An infinite octahedral (1T) layer of CdCl₂, with a cell of 7.4 bohr and model ions

The sheet has two axes of 7.4 bohr at 120°, and each cell holds Cd at (0, 0, 0) and Cl at ±(1/3, 2/3, 2.8), given as two fractions of those axes and a height z in bohr. The atoms are clamped model ions, with Z = 2, r_c = 1 for Cd, and Z = 7, r_c = 0.74 for Cl. They repel as point charges, and attract an electron by −Z[erf(2r/r_c + 2) + erf(2r/r_c − 2)]/2r. Electrons, N = 16 per cell, move in all of three-dimensional space with kinetic energy p²/2 and repulsion 1/r (atomic units). Bound the ground-state energy per cell, e, in the limit of large periodic supercells. Then do the same for a second geometry (sheet of corner-sharing squares), with N = 16. That sheet has two perpendicular axes of 9.6 bohr, and each cell holds Cd at (0, 0, 0) and Cl at (1/2, 0, 0), (0, 1/2, 0), given as two fractions of those axes and a height z in bohr.

Bounds are rounded outwards (lower ones down, upper ones up). Gaps, percentages and bounds on energy differences come from the printed numbers.

From below. Replace the repulsion by erf(r/s)/r with s = 1.4, which is smaller and has a positive Fourier transform. Its energy then lies above its tangent at any reference charge (Onsager). Neutralize each ion by Gaussian clouds ∝ exp(−r²/w²), with the charges Cd 2 (w = 3); Cl 3.5 (w = 1.6) + 3.5 (w = 1.5). The electrons become independent, and a cloud of charge q adds q erf(r/√(w² + s²))/r to its ion's potential, which makes it short-ranged:

r | 0.4 | 0.8 | 2 | 3 | 4
Cd | 0.45 | −0.046 | −0.39 | −0.13 | −0.044
Cl | 2.0 | −1.6 | −0.62 | −0.099 | −0.012

The constants per cell are −N/(s√π) = −6.448 for the electrons' self-energy, −21.763 for the clouds', and 0.833 from the leftover repulsions Σqq′ erfc(d/√(w² + w′² + s²))/d between sites at distance d. They come from these pairs, at unrounded d:

pair | d | number per cell | energy
Cd–Cl | 5.108 | 6 | 0.792
Cl–Cl | 7.044 | 3 | 0.003
Cd–Cd | 7.400 | 3 | 0.031
Cl–Cl | 7.400 | 6 | 0.002
Cd–Cl | 8.992 | 6 | 0.005
others | – | – | 0.0001

Neumann walls can only lower the levels, so cut space at a centred slab of thickness 15. Outside it the potential exceeds −0.0026, so nothing there lies below the Fermi level, −0.243. Each screened ion's potential is negative from the walls on, so adding its mirror images lowers the potential inside and makes it periodic. Those bands are certified with 1952 cosine and plane waves, where a Schur complement for the others costs 0.076, and on 64 k-points, where concavity in k costs 0.040. With both allowances they sum to at least −6.702, and the occupied ones, with all but the farthest waves' part of that complement, are:

band | near k = 0 | sampled range | electrons | energy
1 | −0.855 | −0.855 to −0.848 | 2 | −1.701
2 | −0.848 | −0.848 to −0.846 | 2 | −1.694
3 | −0.314 | −0.324 to −0.312 | 2 | −0.633
4 | −0.249 | −0.301 to −0.249 | 2 | −0.575
5 | −0.249 | −0.288 to −0.249 | 2 | −0.541
6 | −0.248 | −0.272 to −0.248 | 2 | −0.522
7 | −0.243 | −0.256 to −0.243 | 2 | −0.500
8 | −0.243 | −0.249 to −0.243 | 2 | −0.492
The energies total −6.658. Concavity, the farthest waves and rounding take off another 0.044.

From above. Take Bloch orbitals that vanish on the walls (1843 waves, periodic parts frozen around each of 16 k-points). Confining the electric field to the slab can only raise its energy (Thomson), which bounds the electrostatics by an Ewald sum over mirror images, whose cores only repel. The freezing damps exchange at separation r by no more than a factor 1 − (r/14)², and what lies beyond is negative and dropped.

trial state | kinetic | ions and Hartree ≤ | exchange ≤ | e ≤ | time
unpolarized | 9.761 | −33.261 | −5.247 | −28.74 | 8 s

The lower bound depends on the clouds as follows, each with its own s. The sums list the three constants in the order above, and gaps are relative to the trial state's exchange energy.

clouds | s | constants + bands | e ≥ | gap to −28.74, over 5.247 | time
points (w = 0) | 2.1 | −4.299 − 27.403 + 0.010 − 5.991 | −37.69 | 171% | 11 s
Cd 2 (w = 3); Cl 7 (w = 1.6) | 1.4 | −6.448 − 21.285 + 0.857 − 7.237 | −34.12 | 103% | 12 s
Cd 2 (w = 3); Cl 3.5 (w = 1.6) + 3.5 (w = 1.5) | 1.4 | −6.448 − 21.763 + 0.833 − 6.702 | −34.08 | 102% | 11 s

At fixed clouds, s trades two losses, measured here in the best trial state: the dropped repulsion erfc(r/s)/r, mirror images included, and the energy of the density's fluctuations about its mean.

s | dropped repulsion | fluctuations | constants + bands | e ≥
0.63 | 0.494 | 9.51 | −14.329 − 24.773 + 0.610 − 1.672 | −40.17
0.98 | 1.19 | 4.83 | −9.211 − 23.548 + 0.687 − 3.033 | −35.11
1.4 | 2.37 | 2.61 | −6.448 − 21.763 + 0.833 − 6.702 | −34.08
1.8 | 3.73 | 1.63 | −5.015 − 19.982 + 1.036 − 10.983 | −34.95
2.1 | 4.84 | 1.21 | −4.299 − 18.690 + 1.241 − 14.316 | −36.07

The walls can also be moved in. The spreads are the electrons' uncertified rms z.

slab | potential outside ≥ | e ≥ (Neumann) | spread | e ≤ (Dirichlet) | spread
11 | −0.19 | −34.35 | 2.99 | −28.41 | 2.80
13 | −0.026 | −34.11 | 2.93 | −28.70 | 2.88
15 | −0.0026 | −34.08 | 2.91 | −28.74 | 2.91

So −34.08 ≤ e ≤ −28.74, a gap of 0.334 per electron. Per cell it is 102% of the trial exchange energy and 19% of the upper bound's size. Narrowing the slab to 11 costs 0.27 below and 0.33 above. At s = 1.4 the two losses make up 44.4% and 48.9% of the gap, and the band sum's allowances 2.2%, which leaves 4.5% for the rest.

The second sheet. With s = 1.4 and the clouds Cd 2 (w = 3.2); Cl 7 (w = 1.5), the pair terms include 0.865 from 4 Cd–Cl at 4.800, 0.005 from 4 Cl–Cl at 6.788 and 0.003 from 2 Cd–Cd at 9.600. In a slab of 12, the floor outside is −0.0052 and the bands fill to −0.184:

band | parity | near k = 0 | sampled range | electrons | energy
1 | even in z | −0.819 | −0.819 to −0.813 | 2 | −1.631
2 | even in z | −0.809 | −0.813 to −0.809 | 2 | −1.623
3 | even in z | −0.296 | −0.346 to −0.296 | 2 | −0.633
4 | even in z | −0.284 | −0.284 to −0.247 | 2 | −0.536
5 | even in z | −0.214 | −0.246 to −0.214 | 2 | −0.463
6 | odd in z | −0.233 | −0.233 to −0.219 | 2 | −0.451
7 | odd in z | −0.209 | −0.220 to −0.209 | 2 | −0.430
8 | even in z | −0.204 | −0.210 to −0.184 | 2 | −0.403
The energies total −6.170. Concavity, the farthest waves and rounding take off another 0.070.

trial state | kinetic | ions and Hartree ≤ | exchange ≤ | e ≤ | time
unpolarized | 9.739 | −33.260 | −5.243 | −28.76 | 6 s

clouds | s | constants + bands | e ≥ | gap to −28.76, over 5.243 | time
points (w = 0) | 2.1 | −4.299 − 27.403 + 0.014 − 5.995 | −37.69 | 170% | 7 s
Cd 2 (w = 3.2); Cl 7 (w = 1.5) | 1.4 | −6.448 − 22.230 + 0.874 − 6.240 | −34.05 | 101% | 7 s

s | dropped repulsion | fluctuations | constants + bands | e ≥
0.63 | 0.492 | 9.51 | −14.329 − 25.480 + 0.687 − 1.548 | −40.67
0.98 | 1.19 | 4.83 | −9.211 − 24.149 + 0.753 − 2.709 | −35.32
1.4 | 2.35 | 2.61 | −6.448 − 22.230 + 0.874 − 6.240 | −34.05
1.8 | 3.69 | 1.63 | −5.015 − 20.337 + 1.037 − 10.578 | −34.90
2.1 | 4.77 | 1.20 | −4.299 − 18.975 + 1.197 − 13.942 | −36.02

slab | potential outside ≥ | e ≥ (Neumann) | spread | e ≤ (Dirichlet) | spread
7 | −0.16 | −34.21 | 1.20 | −28.55 | 1.11
10 | −0.019 | −34.06 | 1.17 | −28.75 | 1.21
12 | −0.0052 | −34.05 | 1.16 | −28.76 | 1.23

So −34.05 ≤ e ≤ −28.76, a gap of 0.331 per electron. Per formula unit, the second energy minus the first lies between −5.31 and 5.32, though the upper bounds alone differ by −0.02.